Proving Temple's hypothesis for ¹Σ⁺, ³Σ⁺ and ³Π in NH⁶⁺ at R = 0.25 bohr

Two electrons move in the continuum around fixed nuclei: N and H are a distance R apart, where R = 0.25. In atomic units Ĥ = h₁ + h₂ + 1/r₁₂, with h = −∇²/2 − 7/r_N − 1/r_H. Energies omit the nuclear repulsion, 7/0.25 = 28. The point group is C∞v, of whose rotations about the z axis only multiples of 45° are used to sort the states. In each of the sectors ¹Σ⁺ (totally symmetric), ³Σ⁺ and ³Π (transforming like x), the levels are E₀ ≤ E₁ ≤ …, with each multiplet counted once. How much repulsion must a bound on E₁ keep for Temple's inequality to bound E₀?

Bounds are rounded outwards (lower ones and ρ down, upper ones up). Gaps and widths come from the printed numbers, and the gaps are rounded up.

For a normalized ψ of K symmetrized correlated Gaussians, λ = ⟨Ĥ⟩ is an upper bound and r = (Ĥ − λ)ψ is the residual. If λ < ρ ≤ E₁, then (Ĥ − E₀)(Ĥ − ρ) ≥ 0, which gives Temple's E₀ ≥ λ − ‖r‖²/(ρ − λ). Even with half its kinetic energy, h is certified to stay above −54. So with T the electrons' kinetic energy and any s > 0, Ĥ + c ≥ (T + s)/2 for c = 108 + s/2. Dividing the product by Ĥ + c discounts the residual's short wavelengths, and gives the weighted bound E₀ ≥ λ − μ(ρ + c)/(ρ − λ) for a certified μ ≥ 2⟨r|(T + s)⁻¹|r⟩. Both norms are rounded up far enough to cover the rounding of λ.

The states of h below −2.9 are counted by the eigenvalues above 1 of its Birman–Schwinger kernel. Expanding that in 1300 Sturmians, with a bound on the rest, shows that eigenvalue number 15 is at most 0.841, so there are only 14: 6×σ + 3×π + δ. Gaussian orbitals |i⟩ approximate those, and 5×σ + 3×π + δ more, marked °, allow for correlation. Bounds on their residuals prove h ≥ Σ eᵢ|i⟩⟨i| − 2.9(1 − P), where P projects on all 27. These are the main ones used below, with their radius about the centre of charge, their mean inverse distance from each kind of centre (which shows where they sit) and their e:

orbital | √⟨r²⟩ | ⟨1/r_N⟩ | ⟨1/r_H⟩ | e
1σ | 0.241 | 7.11 | 3.86 | −28.264
2σ | 0.670 | 2.10 | 2.44 | −8.341
1π | 0.702 | 1.94 | 1.78 | −7.818
3σ | 0.852 | 1.87 | 1.42 | −7.490
4σ | 1.6 | 0.91 | 1.01 | −3.649
2π | 1.4 | 0.89 | 0.90 | −3.565
3π | 1.7 | 0.87 | 0.82 | −3.502
6σ | 1.9 | 0.85 | 0.71 | −3.401
7σ° | 1.3 | 1.50 | 1.80 | −1.068
8σ° | 1.3 | 1.81 | 1.46 | −0.605
10σ° | 0.42 | 5.33 | 4.49 | 15.853
6π° | 0.42 | 5.36 | 3.19 | 16.047
11σ° | 0.36 | 12.46 | 3.64 | 24.286

Without repulsion a configuration has its bare energy, the sum of its e. A state with an electron outside P is only known to lie above −28.264 − 2.9 = −31.164, a ceiling on every bound from these orbitals. Bazley's projection restores part of the repulsion: by Cauchy–Schwarz, 1/r₁₂ is at least the operator that is (Q r₁₂ Q)⁻¹ on a set Q of configurations and 0 elsewhere, so that replacement lowers every level. A bound is set either by an eigenvalue of the matrix inside Q or by something left outside. Q starts from the lowest two configurations. Each later step adds the lowest one outside if that holds the bound down, and otherwise the one that gains most at that step. The first few give a certificate: with their bare energies D on a diagonal and a rounded matrix M ≥ Q r₁₂ Q, completing squares in D + M⁻¹ − x leaves as many negative ones as there are eigenvalues below x. That is done with the exact M⁻¹ and shown rounded, without terms under 0.0005, and rounding M and x can leave it a little below the table's row for the same configurations. The conclusions use each table's last row, and not these short certificates. Each table also shows how far below λ the two bounds on E₀ fall with that ρ, rounded up.

¹Σ⁺ has 11·12/2 (σ⊗σ) + 6·7/2 (π⊗π) + 2·3/2 (δ⊗δ) = 90 configurations. With K = 128 (4.8 s), λ = −52.1995734, ‖r‖² = 12.0, s = 20, c = 118 and μ = 5.26×10⁻⁶.

added to Q | its bare energy | ρ set by | ρ | ρ − λ | Temple gap | weighted gap
nothing |  | 1σ 2σ | −36.61 | 15.5895734 | 0.770 | 0.0000275
(1σ)² | −28.264 − 28.264 = −56.528 | 1σ 2σ | −36.61 | 15.5895734 | 0.770 | 0.0000275
1σ 2σ | −28.264 − 8.341 = −36.605 | 1σ 3σ | −35.76 | 16.4395734 | 0.730 | 0.0000264
1σ 3σ | −28.264 − 7.490 = −35.754 | Q's matrix | −35.02 | 17.1795734 | 0.699 | 0.0000255
1σ 4σ | −28.264 − 3.649 = −31.913 | Q's matrix | −34.96 | 17.2395734 | 0.697 | 0.0000254
1σ 7σ° | −28.264 − 1.068 = −29.332 | Q's matrix | −34.86 | 17.3395734 | 0.693 | 0.0000253
1σ 10σ° | −28.264 + 15.853 = −12.411 | Q's matrix | −34.80 | 17.3995734 | 0.690 | 0.0000252
all 90 |  | Q's matrix | −34.67 | 17.5295734 | 0.685 | 0.0000251

Dropping the repulsion already gives ρ > λ. For the first three, with x = −35.017:

rows of M | rows of M⁻¹, to four decimals | diagonal of D + M⁻¹ − x
0.305  −0.034  −0.083 | 3.3888  0.1587  0.3395 | −18.1222
−0.034  0.632  0.044 | 0.1587  1.5957  −0.0706 | 0.0077
−0.083  0.044  0.808 | 0.3395  −0.0706  1.2763 | 0.5393

The quadratic form is about −18.122(v₁ − 0.009v₂ − 0.019v₃)² + 0.546(v₃ − 0.124v₂)² + 0.0007v₂². Outside Q nothing is below 1σ 4σ at −31.913, so E₁ ≥ −35.017.

³Σ⁺ has 11·10/2 (σ⊗σ) + 6·5/2 (π⊗π) + 2·1/2 (δ⊗δ) = 71 configurations. With K = 256 (21 s), λ = −34.90120, ‖r‖² = 9.40, s = 20, c = 118 and μ = 2.61×10⁻⁵.

added to Q | its bare energy | ρ set by | ρ | ρ − λ | Temple gap | weighted gap
nothing |  | 1σ 3σ | −35.76 | −0.85880 | no bound | no bound
1σ 2σ | −28.264 − 8.341 = −36.605 | Q's matrix | −35.14 | −0.23880 | no bound | no bound
1σ 3σ | −28.264 − 7.490 = −35.754 | Q's matrix | −34.53 | 0.37120 | 25.4 | 0.00587
1σ 6σ | −28.264 − 3.401 = −31.665 | Q's matrix | −34.49 | 0.41120 | 22.9 | 0.00531
1σ 8σ° | −28.264 − 0.605 = −28.869 | Q's matrix | −34.43 | 0.47120 | 20.0 | 0.00463
1σ 11σ° | −28.264 + 24.286 = −3.978 | Q's matrix | −34.42 | 0.48120 | 19.6 | 0.00454
1π 6π° | −7.818 + 16.047 = 8.229 | Q's matrix | −34.41 | 0.49120 | 19.2 | 0.00445
all 71 |  | Q's matrix | −34.37 | 0.53120 | 17.7 | 0.00411

In this order it takes two configurations to lift ρ above λ. For the first three, with x = −34.493:

rows of M | rows of M⁻¹, to four decimals | diagonal of D + M⁻¹ − x
0.679  −0.035  −0.003 | 1.4762  0.0659  0.0112 | −0.6358
−0.035  0.824  −0.232 | 0.0659  1.2633  0.1666 | 0.0023
−0.003  −0.232  1.760 | 0.0112  0.1666  0.5902 | 3.4182

The quadratic form is about 3.418(v₃ + 0.003v₁ + 0.049v₂)² − 0.636(v₁ − 0.103v₂)² + 0.0009v₂². Outside Q nothing is below 1σ 4σ at −31.913, so E₁ ≥ −34.493, against the table's −34.49.

³Π has 11·6 (σ⊗π) + 6·2 (π⊗δ) = 78 configurations. With K = 256 (29 s), λ = −34.420848, ‖r‖² = 9.87, s = 20, c = 118 and μ = 1.40×10⁻⁵. This ψ also reaches ³Φ, which Bazley's bound puts above −31.164.

added to Q | its bare energy | ρ set by | ρ | ρ − λ | Temple gap | weighted gap
nothing |  | 1σ 2π | −31.83 | 2.590848 | 3.81 | 0.000466
1σ 1π | −28.264 − 7.818 = −36.082 | 1σ 2π | −31.83 | 2.590848 | 3.81 | 0.000466
1σ 2π | −28.264 − 3.565 = −31.829 | 1σ 3π | −31.77 | 2.650848 | 3.73 | 0.000456
1σ 3π | −28.264 − 3.502 = −31.766 | ceiling | −31.17 | 3.250848 | 3.04 | 0.000374

Dropping the repulsion already gives ρ > λ. For the first three, with x = −31.113:

rows of M | rows of M⁻¹, to four decimals | diagonal of D + M⁻¹ − x
0.701  −0.030  −0.206 | 1.4835  0.0283  0.1899 | −3.4855
−0.030  1.332  0.036 | 0.0283  0.7517  −0.0132 | 0.0357
−0.206  0.036  1.604 | 0.1899  −0.0132  0.6481 | −0.0049

The quadratic form is about −3.485(v₁ − 0.008v₂ − 0.054v₃)² + 0.0360(v₂ − 0.325v₃)² + 0.0017v₃². Outside Q nothing is below the ceiling at −31.164, so E₁ ≥ −31.164.

Below, E₀ is enclosed by λ and the smallest gap. Separate Ritz calculations bound E₁ from above. The width of E₀'s enclosure is given relative to the ionization energy (the ion's ground energy, from a separate trial function, less this level's upper bound: −28.262 + 52.199 = 23.937 for ¹Σ⁺, −28.262 + 34.901 = 6.639 for ³Σ⁺, −28.262 + 34.420 = 6.158 for ³Π).

sector | leading configurations of E₀ → E₁ (uncertified) | E₀ | width | E₁ | E₁ − E₀
¹Σ⁺ | (1σ)² (over 99%) → 1σ 2σ (96%) | [−52.1995985, −52.1995734] | 0.00010% | [−34.67, −34.595] | [17.529, 17.605]
³Σ⁺ | 1σ 2σ (96%) → 1σ 3σ (96%) | [−34.90531, −34.90120] | 0.062% | [−34.37, −34.347] | [0.531, 0.559]
³Π | 1σ 1π (98%) → not identified | [−34.421222, −34.420848] | 0.0061% | [−31.17, −30.960] | [3.250, 3.462]

The second Ritz value of ψ's Gaussians, −33.980 in ¹Σ⁺ and −30.946 in ³Π, is above E₁ and would be a false ρ. The lowest triplet is ³Σ⁺, as the same methods give ³Π ≥ −34.421222 and at least −31.164 in every other sector.